Ground-state bootstrap of three planar rotors with dipole-like coupling

The angles φⱼ have period 2π, and nⱼ = −i ∂/∂φⱼ has no cut-off. H = n₁² + n₂² + 0.5n₃² + V, with
  V = −cos 2φ₁ − 1.5 cos(φ₁ + φ₃) − 0.5 cos(φ₁ − φ₃) − cos 2φ₂ − 1.5 cos(φ₂ + φ₃) − 0.5 cos(φ₂ − φ₃).
Bound the ground energy E₀ on both sides.

Bounds are rounded outwards (lower ones down, upper ones up). Gaps and growth factors come from the printed numbers.

The ground state is invariant under (φ₁, φ₂, φ₃) → (−φ₁, −φ₂, −φ₃), (φ₁, φ₂, φ₃) → (φ₁ + π, φ₂ + π, φ₃ + π) and (φ₁, φ₂) → (φ₂, φ₁). For an angle θ, write i[H, θ] = 2κm with [θ, m] = i, and V′ = i[m, V]. The stationarity of m sin tθ is the recursion 2κt⟨m cos tθ m⟩ = ⟨V′ sin tθ⟩ − ½κt³⟨cos tθ⟩. For instance, at t = 1:
  θ = 2φ₁: κ = 4, m = 0.5n₁, V′ = sin 2φ₁ + 0.75 sin(φ₁ + φ₃) + 0.25 sin(φ₁ − φ₃)
    ⟨m cos θ m⟩ = (4 − 16⟨cos 2φ₁⟩ + ⟨cos(φ₁ + φ₃)⟩ + 3⟨cos(φ₁ − φ₃)⟩ − 4⟨cos 4φ₁⟩ − 3⟨cos(3φ₁ + φ₃)⟩ − ⟨cos(3φ₁ − φ₃)⟩)/64
  θ = φ₁ + φ₃: κ = 1.5, m = (2n₁ + n₃)/3, V′ = (8 sin 2φ₁ + 9 sin(φ₁ + φ₃) + sin(φ₁ − φ₃) + 3 sin(φ₂ + φ₃) − sin(φ₂ − φ₃))/6
    ⟨m cos θ m⟩ = (9 − ⟨cos 2φ₁⟩ + ⟨cos(φ₁ + φ₂)⟩ − 9⟨cos(φ₁ + φ₃)⟩ + 8⟨cos(φ₁ − φ₃)⟩ + 3⟨cos(φ₁ − φ₂)⟩ + ⟨cos 2φ₃⟩ − 8⟨cos(3φ₁ + φ₃)⟩ − 9⟨cos(2φ₁ + 2φ₃)⟩ − 3⟨cos(φ₁ + φ₂ + 2φ₃)⟩ − ⟨cos(φ₁ − φ₂ + 2φ₃)⟩)/36

For a real periodic F, H is the local energy ε = (H exp F)/exp F plus a positive form in the operators ∂ⱼ − ∂ⱼF. Take
  F = 0.15 cos 2φ₁ + 0.53 cos(φ₁ + φ₃) + 0.33 cos(φ₁ − φ₃) + 0.15 cos 2φ₂ + 0.53 cos(φ₂ + φ₃) + 0.33 cos(φ₂ − φ₃)
  ∂₁F = −0.3 sin 2φ₁ − 0.53 sin(φ₁ + φ₃) − 0.33 sin(φ₁ − φ₃)
  ∂₂F = −0.3 sin 2φ₂ − 0.53 sin(φ₂ + φ₃) − 0.33 sin(φ₂ − φ₃)
  ∂₃F = −0.53 sin(φ₁ + φ₃) + 0.33 sin(φ₁ − φ₃) − 0.53 sin(φ₂ + φ₃) + 0.33 sin(φ₂ − φ₃)
  ε = −0.6747 − 0.31255 cos 2φ₁ − 0.1749 cos(φ₁ + φ₂) − 0.804 cos(φ₁ + φ₃) − 0.164 cos(φ₁ − φ₃) − 0.1949 cos(φ₁ − φ₂) − 0.31255 cos 2φ₂ − 0.804 cos(φ₂ + φ₃) − 0.164 cos(φ₂ − φ₃) − 0.1749 cos 2φ₃ + 0.045 cos 4φ₁ + 0.159 cos(3φ₁ + φ₃) + 0.099 cos(3φ₁ − φ₃) + 0.210675 cos(2φ₁ + 2φ₃) + 0.081675 cos(2φ₁ − 2φ₃) + 0.14045 cos(φ₁ + φ₂ + 2φ₃) + 0.05445 cos(φ₁ + φ₂ − 2φ₃) + 0.08745 cos(φ₁ − φ₂ + 2φ₃) + 0.08745 cos(φ₁ − φ₂ − 2φ₃) + 0.045 cos 4φ₂ + 0.159 cos(3φ₂ + φ₃) + 0.099 cos(3φ₂ − φ₃) + 0.210675 cos(2φ₂ + 2φ₃) + 0.081675 cos(2φ₂ − 2φ₃)
A sum of squares proves ε ≥ −2.71, so E₀ ≥ −2.71.

At level L, an operator O combines products of up to L of V's exponentials, and of up to L − 1 with one nⱼ. Every state has ⟨O†O⟩ ≥ 0, and the ground state is stationary and has ⟨O†[H, O]⟩ ≥ 0 too. The least and greatest ⟨H⟩ that they allow bound E₀, by exactly checked semidefinite duals. The gap is from the lower bound to the best trial energy, relative to the energy gained from V, −E₀ ≈ 2.12.

L | operators | lower, from ⟨O†O⟩ alone | lower | upper | gap | seconds
1 | 16 | −2.63 | −2.45 | none | 0.15 | 0.1
2 | 106 | −2.146 | −2.1306 | 0.18 | 0.0040 | 9

Trial states give E₀ ≤ −2.078 (a product state) and E₀ ≤ −2.1221 (all |nⱼ| ≤ 9). With constraints left out at level 2:

restriction | lower | distance from the best trial energy grows by
⟨O†[H, O]⟩ ≥ 0 only at level 1, stationarity kept | −2.143 | ×2.5
no new operator uses 2φ₁ or 2φ₂ | −2.143 | ×2.5
no new operator uses φ₁ − φ₃ or φ₂ − φ₃ | −2.160 | ×4.5

The constraints bound other means too. The last two columns are uncertified.

mean of | certified at level 2, with ⟨H⟩ ≤ the trial energy | an optimum of ⟨O†O⟩ ≥ 0 at level 1 | product state
cos(φ₁ − φ₃) | [0.629, 0.666] | 0.64 | 0.70
cos(φ₁ + φ₃) | [0.709, 0.730] | 0.71 | 0.70
cos 2φ₁ | [0.435, 0.455] | 0.52 | 0.46
n₁² | [0.568, 0.617] | 0.48 | 0.61

Second-order perturbation theory gives −1.917, which is provably too high. The harmonic approximation min V + ½Σω, with min V ≈ −6 and ω ≈ 1.88, 3.46, 3.53, gives −1.565, which is provably too high.